Second-order bounds on the number of promoted electrons in Br₂

Br₂ has a bond of 2.32 Å along z. Ĥ is the Coulomb Hamiltonian of 12 electrons (58 more are frozen) in 9 orbitals: 7σu² 8σg² 4πu⁴ 4πg⁴ of Hartree–Fock (RHF) in cc-pVTZ, and the span of their 3 most occupied MP2 natural virtuals. Its rounded integrals define a finite-basis problem, not the continuum one. Energies are in Eh, with totals counted from E(RHF) = −5144.915 Eh. The Fock levels are 7σu −0.951, 8σg −0.530, 4πu −0.502, 4πg −0.408, 8σu 0.056 and 5πu 0.482. Percentages are uncertified weights of vectors in excitations i → a of the RHF determinant (only the largest are listed).

ψ is the lowest of 362 ¹Ag states (in D₂h), and A is the number of promoted electrons, the total occupation of the orbitals that RHF leaves empty. Operators are projected on these states. Enclose ⟨A⟩ in ψ with a width quadratic in the error of the trial states φ: Ritz vectors in the Hartree–Fock determinant's Krylov spaces. A sharp floor under the second level may be used. Bounds are rounded outwards. Widths are taken from the printed bounds; other table entries, intermediate steps and diagnostics use unrounded values.

As exceptions, shares of the width and ratios quoted in the text come from the printed numbers. The bound s on the sine of φ's angle to ψ is rounded up.

The one-electron matrix of A has the rounded eigenvalues 0 (×6), 1 (×3). Filling the unrounded ones from either end with 6 pairs gives A₋ = 0 ≤ A ≤ A₊ = 6. The second ¹Ag level (81% 4πg² → 8σu²), rounded down, is β = 0.276. A verified Cholesky factorization of Ĥ − β plus a rank-one term proves that only ψ lies below it (this step needs the whole matrix, and is not timed below). Let E and a be the means in φ, r = (Ĥ − E)φ, σ = ‖r‖ and f = (A − a)φ. By Temple and Eckart, the sine of φ's angle to ψ is at most s = σ/√(σ² + (β − E)²).

For x ⊥ φ, subtracting [Ĥ, |x⟩⟨φ| − |φ⟩⟨x|] from A leaves ⟨A⟩ unchanged since ψ is an eigenstate (the hypervirial theorem). In φ, the mean becomes a′ = a − 2⟨r, x⟩ and the spread ρ = ‖f − Kx‖, where K is Ĥ − E projected off φ. Splitting ψ along and across φ then puts ⟨A⟩ between a′ ∓ 2sρ + s²(A∓ − a′ ∓ 2σ‖x‖), and solving Kx ≈ f removes the term linear in s.

Krylov 6 has E = −0.0523 and σ = 0.008042, so s = 0.008042/√(0.008042² + 0.3283²) ≈ 0.0245. It has a = 0.08753, ‖f‖ = 0.4139 and ⟨r, f⟩ = −1.00×10⁻⁵. On f, K has mean 1.2024 and root mean square 1.2721, so the best multiple is x = (1.2024/1.2721²) f = 0.743 f, with ρ = 0.4139×√(1 − (1.2024/1.2721)²) ≈ 0.135. With x minimizing ρ among m vectors f, Kf, …:
m | ms | ρ | ‖x‖ | a′ | 2sρ | lower | upper
0 | – | 0.414 | 0 | 0.08753 | 0.0203 | 0.067 | 0.112
1 | 2 | 0.135 | 0.308 | 0.08755 | 0.00662 | 0.080 | 0.098
2 | 7 | 0.0705 | 0.375 | 0.08769 | 0.00345 | 0.084 | 0.095
4 | 12 | 0.0184 | 0.418 | 0.08777 | 0.000901 | 0.0868 | 0.0923
8 | 18 | 0.00234 | 0.425 | 0.08798 | 0.000115 | 0.0878 | 0.0917
16 | 25 | 1.68×10⁻⁵ | 0.425 | 0.08799 | 8.21×10⁻⁷ | 0.0879 | 0.0916

At m = 8 the bounds are 0.08798 − 0.000115 − 0.000600×(0.088 + 0.0068) and 0.08798 + 0.000115 + 0.000600×(5.912 + 0.0068). The two terms in ρ are then 5.9% of the width, against 90% at m = 0. The last x is 63% 8σg² → 8σu², 11% 8σg 4πg → 8σu 5πu and 5.9% 4πg² → 8σu², and its largest contributions to a′ − a are −0.00092 (8σg 4πg → 8σu 5πu), 0.00059 (8σg² → 8σu²) and 0.00024 (4πg² → 8σu²).

Diagonalization gives 0.0880820, from which these errors are counted. Each row uses the first m within 15% of its best width, and the last column divides its width by 0.0881, the distance from RHF's 0 to the uncertified true 0.0881 (A₋ or A₊ marks a bound no better than that):
φ | dimension | σ | s | error of a | of the last a′ | width at m = 0 | m used | lower | upper | relative width
RHF | 1 | 0.264 | 0.691 | −0.088 | −0.088 | 2.9 | 0 | A₋ | 2.9 | 33
Krylov 2 | 2 | 0.0974 | 0.290 | −0.029 | −0.013 | 0.76 | 2 | 0.02 | 0.61 | 6.7
Krylov 4 | 4 | 0.0326 | 0.0991 | −0.0044 | −0.0013 | 0.23 | 4 | 0.080 | 0.149 | 0.78
Krylov 6 | 6 | 0.00804 | 0.0245 | −0.00055 | −9.3×10⁻⁵ | 0.045 | 8 | 0.0878 | 0.0917 | 0.044
Krylov 8 | 8 | 0.00204 | 0.00622 | −8.3×10⁻⁵ | −1.2×10⁻⁵ | 0.012 | 16 | 0.08806 | 0.08830 | 0.0027
Krylov 12 | 12 | 0.000319 | 0.000972 | 6.2×10⁻⁷ | −2.8×10⁻⁷ | 0.0017 | 16 | 0.0880816 | 0.0880874 | 6.6×10⁻⁵

For RHF the commutator gains less than 15%. From Krylov 2 to Krylov 12, s falls 300-fold, the plain width 450-fold and the corrected one 100000-fold. Every other configuration has A ≥ 1, so the RHF determinant has a weight of at least 0.9119126 in ψ. The largest changes of occupation from RHF are 8σg −0.051, 4πu −0.011, 4πg −0.020, 8σu +0.058 and 5πu +0.030 (uncertified).

Changing Br–Br from 2.32 Å, with new orbitals, Krylov 12 gives:
Br–Br | RHF | range | s | m | ρ | a′ | lower | upper
2.00 Å | 0 | [0, 6] | 0.00018 | 16 | 1.2×10⁻⁶ | 0.0659118 | 0.0659117 | 0.0659120
2.70 Å | 0 | [0, 6] | 0.0028 | 16 | 0.00011 | 0.154962 | 0.154959 | 0.155006
3.10 Å | 0 | [0, 6] | 0.015 | 16 | 0.00064 | 0.3117 | 0.3116 | 0.3129
3.70 Å | 0 | [0, 6] | 0.084 | 16 | 0.0027 | 0.628 | 0.623 | 0.667

So ⟨A⟩ rises at each step from 2.00 Å to 3.70 Å.